Gap between bands −2 and −1 in the continuum model of graphene twisted by 0.9°, with a sublattice mass

Write wave vectors in the basis of two unit moiré reciprocal vectors, the second 60° anticlockwise of the first, so that G has integer entries and K = (1/3, 1/3). In one valley and in meV, layer 1 has 270 σ·p + 10 σz with p = k + G + K, and layer 2 has 270 σ·p + 30 σz with p = k + G − K. Tunnelling from 2 to 1 is T = Σ (90 + 120 σ·n) exp(iq·r), over q = (−1/3, −1/3), (2/3, −1/3), (−1/3, 2/3), where n is q's direction turned anticlockwise by 90°. Number the bands in order as …, −1, 1, …, continuing from the bare cones. Bound Δ = min E₋₁(k) − max E₋₂(k).

Bounds, including those on ‖W‖ and |k| below, are rounded outwards (lower ones down, upper ones up). Percentages and bounds on Δ come from the printed numbers.

T is 90 times one sum of three phases on its diagonal, and 120 times two others off it, and the three sums' squared sizes add up to 9. So W, which is all of H but the kinetic term, has ‖W‖ ≤ 3√(90² + 120²) + 30 ≤ 480.

H has no lowest level, so a truncated matrix A gives no bound by itself. In the window |E| < 64, and for |k| ≤ 0.578, an omitted wave keeps a margin d = 270(|G ± K| − 0.578) − 480 − 64. If every d is positive, the omitted block of H − E has an inverse between ±1/d, even while W is being switched on. So by the Schur complement, with N states kept, bands −2 and −1 lie between levels N/2 − 1 and N/2 of A − R and the same levels of A + R, where R = Σ W|p⟩⟨p|W/d over the omitted states. A bound counts only if it falls inside the window. Where a coarse search puts the edges:

states | least d | E₋₂ at Γ, in A | certified | E₋₁ at (1/3, −1/3), in A | certified
24 | 270(√(7/3) − 0.578) − 544 ≈ −287.6 | −17.247 | no bound | −7.620 | no bound
48 | 270(√(13/3) − 0.578) − 544 ≈ −138.0 | −15.949 | no bound | −7.329 | no bound
108 | 270(√(25/3) − 0.578) − 544 ≈ 79.4 | −15.783 | [−16.4, −15.1] | −7.094 | [−8.9, −5.2]
168 | 270(√(37/3) − 0.578) − 544 ≈ 248.1 | −15.780 | [−15.789, −15.771] | −7.083 | [−7.113, −7.053]
276 | 270(√(61/3) − 0.578) − 544 ≈ 517.4 | −15.7801 | [−15.7802, −15.7801] | −7.0830 | [−7.0831, −7.0829]

In A, E₋₂ is too low with 24, 48 or 108 states, and E₋₁ is too low with 24, 48 or 108 states. Threefold rotations leave 1/3 of the zone, a polygon with corners Γ = (0, 0), M′ = (1/2, −1/2), M = (0, 1/2), K′ = (2/3, −1/3) and K = (1/3, 1/3).

k | bare cones | E₋₂ | E₋₁
Γ | −155.9, −155.9 | [−15.79, −15.78] | [−6.84, −6.83]
M′ | −77.9, −77.9 | [−55.49, −55.48] | [−5.85, −5.84]
K | −155.9, 0 | [−50.33, −50.32] | [−2.98, −2.97]
K′ | −155.9, 0 | [−51.28, −51.27] | [−4.55, −4.54]

A is affine in k. On a triangle, the top Ritz value of A + R in the centre's states up to band −2 is convex, and so greatest at a corner. Six triangles give E₋₂ ≤ 5.89:

corners | top Ritz value there
Γ, M, (1/6, 1/6) | 5.14, −44.72, −39.55
Γ, (1/3, −1/6), K | 4.96, −30.87, −31.49
Γ, M′, (1/3, −1/6) | 5.89, −45.35, −38.82
(1/6, 1/6), M, K | −38.39, −50.59, −45.43
(1/3, −1/6), M′, K′ | −38.35, −50.91, −46.40
(1/3, −1/6), K′, K | −37.78, −38.24, −28.64

For E₋₁, add to A − R a large multiple of the projector on the centre's states up to band −2. By its rank, the least eigenvalue is still at most the level that bounds E₋₁. That is concave, and so least at a corner. Six triangles give E₋₁ ≥ −21.24:

corners | least eigenvalue there
Γ, M, (1/6, 1/6) | −16.56, −18.06, −4.28
Γ, (1/3, −1/6), K | −17.07, −13.09, −19.68
Γ, M′, K′ | −21.24, −13.70, −12.63
(1/6, 1/6), M, K | −6.99, −12.31, −6.73
(1/3, −1/6), (1/2, 0), K | −14.49, −7.07, −13.80
(1/3, −1/6), K′, (1/2, 0) | −8.14, −9.06, −10.22

Conversely, E₋₂ ≥ −15.78013 at Γ and E₋₁ ≤ −7.15455 at about (0.324, −0.303), found by the bisection below, so Δ ≤ 8.62558. The slack is the distance to that, as a share of its size. Now bisect the worst cell repeatedly, each half keeping its parent's bound if that is better.

triangles | max E₋₂ ≤ | min E₋₁ ≥ | Δ ≥ | slack | time
6 + 6 | 5.89 | −21.24 | −27.13 | 415% | 1.7 s
24 + 24 | −14.93 | −10.22 | 4.71 | 45% | 8.2 s
100 + 100 | −15.78 | −7.38 | 8.40 | 2.6% | 38 s
100 + 400 | −15.78010 | −7.15466 | 8.62544 | 0.0016% | 88 s

So 8.62544 ≤ Δ ≤ 8.62558 meV. Discarding the cells whose bounds rule them out puts the maximum within 0.002 of Γ and the minimum within 0.013 of (0.324, −0.303), up to symmetry, so the gap is indirect.